Bound states of a network with six attractive vertices and four leads

The wires are DE, FI, GJ, HK, JL of length 1; EH of length 2; AB, AD, BC, CF, DG, HI of length 3. Half-infinite leads start at C, F, G and I. A continuous ψ has the energy ∫ψ′² + Σαψ(vertex)², with α = −3 at A, F, G and H; α = −2 at B and J; α = 0 at C, D, I, K and L; α = 2 at E. Count the levels λ = −κ² below the continuum, and bound them.

Bounds on λ and κ are rounded outwards (lower ones down, upper ones up), and for the supersolution κ coth κℓ is rounded down and κ/sinh κℓ up. Percentages and factors come from the printed bounds, and are rounded up.

For given vertex values, named after the vertices, the least energy is approached with ψ linear on the wires and nearly constant on the leads:

−7A²/3 − 4B²/3 + 2C²/3 + 5D²/3 + 7E²/2 − 5F²/3 − 5G²/3 − 7H²/6 + 4I²/3 + K² + L² − 2AB/3 − 2AD/3 − 2BC/3 − 2CF/3 − 2DE − 2DG/3 − EH − 2FI − 2GJ − 2HI/3 − 2HK − 2JL
= (K − H)² + (L − J)² − (J + G)² − (2/3)(G + D/2)² − (7/3)(A + B/7 + D/7)² − (9/7)(B + 7C/27 − D/27)² + (61/81)(C − D/61 − 27F/61)² + (689/366)(D − 366E/689 − 2F/689)² + (4091/1378)(E − 4F/4091 − 689H/4091)² − (7422/4091)(F + H/3711 + 4091I/7422)² − (8353/3711)(H + 1236I/8353)² + (96919/50118)I².

With six negative squares, there are exactly six negative levels.

Cutting every wire at its midpoint lowers all levels, and forcing ψ = 0 at a vertex's neighbours raises the lowest. Either way, each attractive vertex is left at the centre of a star, whose κ solves one equation.

vertex | cut star | pinned star
A | κ[2 tanh(3κ/2)] = 3, κ ≤ 1.531 | κ[2 coth(3κ)] = 3, κ ≥ 1.49
B | κ[2 tanh(3κ/2)] = 2, κ ≤ 1.082 | κ[2 coth(3κ)] = 2, κ ≥ 0.994
F, G | κ[1 + tanh(κ/2) + tanh(3κ/2)] = 3, κ ≤ 1.207 | κ[1 + coth(κ) + coth(3κ)] = 3, κ ≥ 0.874
H | κ[tanh(κ/2) + tanh(κ) + tanh(3κ/2)] = 3, κ ≤ 1.267 | κ[coth(κ) + coth(2κ) + coth(3κ)] = 3, κ ≥ 0.85
J | κ[2 tanh(κ/2)] = 2, κ ≤ 1.544 | unbound: Σ1/ℓ = 2 ≥ 2

So −2.39 ≤ λ₁ ≤ −2.22.

For given vertex values, the least energy plus κ²∫ψ² is a quadratic form. Its matrix Q has the diagonal α + κ×(leads) + Σκ coth κℓ and the off-diagonals −κ/sinh κℓ. At κ = 1.51, (κ coth κℓ, κ/sinh κℓ) is (1.664, 0.702) for ℓ = 1; (1.517, 0.148) for ℓ = 2; (1.510, 0.033) for ℓ = 3. Rounded down and applied to (20, 1, 1, 1, 1, 1, 1, 1, 1, 2, 1, 1), Q gives

A: 0.020×20 − 0.033×(1 + 1) = 0.334
B: 1.020×1 − 0.033×(20 + 1) = 0.327
C: 4.530×1 − 0.033×(1 + 1) = 4.464
D: 4.684×1 − 0.033×(20 + 1) − 0.702×1 = 3.289
E: 5.181×1 − 0.702×1 − 0.148×1 = 4.331
F: 1.684×1 − 0.033×1 − 0.702×1 = 0.949
G: 1.684×1 − 0.033×1 − 0.702×2 = 0.247
H: 1.691×1 − 0.148×1 − 0.033×1 − 0.702×1 = 0.808
I: 4.684×1 − 0.702×1 − 0.033×1 = 3.949
J: 1.328×2 − 0.702×(1 + 1) = 1.252
K: 1.664×1 − 0.702×1 = 0.962
L: 1.664×1 − 0.702×2 = 0.26

Such a positive vector with no negative row (a supersolution) makes Q positive semidefinite, so λ₁ ≥ −2.2801. In general Q has one negative pivot for each level below −κ². Take the pivots from A to L.

At κ = 1.501 they are 0.0027, 0.599, 4.50, 3.98, 5.04, 1.66, 1.66, 1.66, 4.36, 1.02, 1.36, 1.17, and at 1.5 the negative one is B's −0.50, so −2.2531 ≤ λ₁ ≤ −2.2500.
At κ = 1.274 they are −0.450, 0.557, 3.82, 4.05, 4.63, 1.04, 1.04, 1.05, 3.46, 0.405, 0.919, 0.014, and at 1.273 the negative ones are A's −0.45 and L's −5.3×10⁻⁵, so −1.6231 ≤ λ₂ ≤ −1.6205.
At κ = 1.071 they are −0.851, 0.158, 3.17, 3.51, 4.26, 0.499, 0.499, 0.516, 2.10, −0.673, 0.0067, 2.38, and at 1.07 the negative ones are A's −0.85, J's −0.68 and K's −0.0016, so −1.1471 ≤ λ₃ ≤ −1.1449.
At κ = 0.992 they are −1.01, 0.0046, 0.739, 3.22, 4.11, 0.283, 0.294, 0.317, 0.697, −1.86, −1.09, 1.70, and at 0.991 the negative ones are A's −1.0, C's −0.91, J's −1.9 and K's −1.1, so −0.9841 ≤ λ₄ ≤ −0.9820.
At κ = 0.966 they are −1.06, −0.045, 3.16, 3.25, 4.07, 0.228, 0.227, 0.252, −0.063, −2.66, 0.454, 1.57, and at 0.965 the negative ones are A's −1.1, B's −0.047, I's −0.11, J's −2.7 and K's −0.38, so −0.9332 ≤ λ₅ ≤ −0.9312.
At κ = 0.373 they are −2.08, −1.04, 1.37, 2.01, 3.16, −1.17, −1.16, −0.968, 2.77, 0.914, 2.00, 0.0013, and at 0.372 the negative ones are A's −2.1, B's −1.0, F's −1.2, G's −1.2, H's −0.97 and L's −0.0012, so −0.13913 ≤ λ₆ ≤ −0.13838.

Against those upper bounds, κ² of the deepest cut stars overstates the binding energies by at most 6.0%, 45%, 41%, 49%, 57% and a factor of 8.5, and the supersolution, with κ set just above the numerical ground state's, overstates the first by at most 1.4%.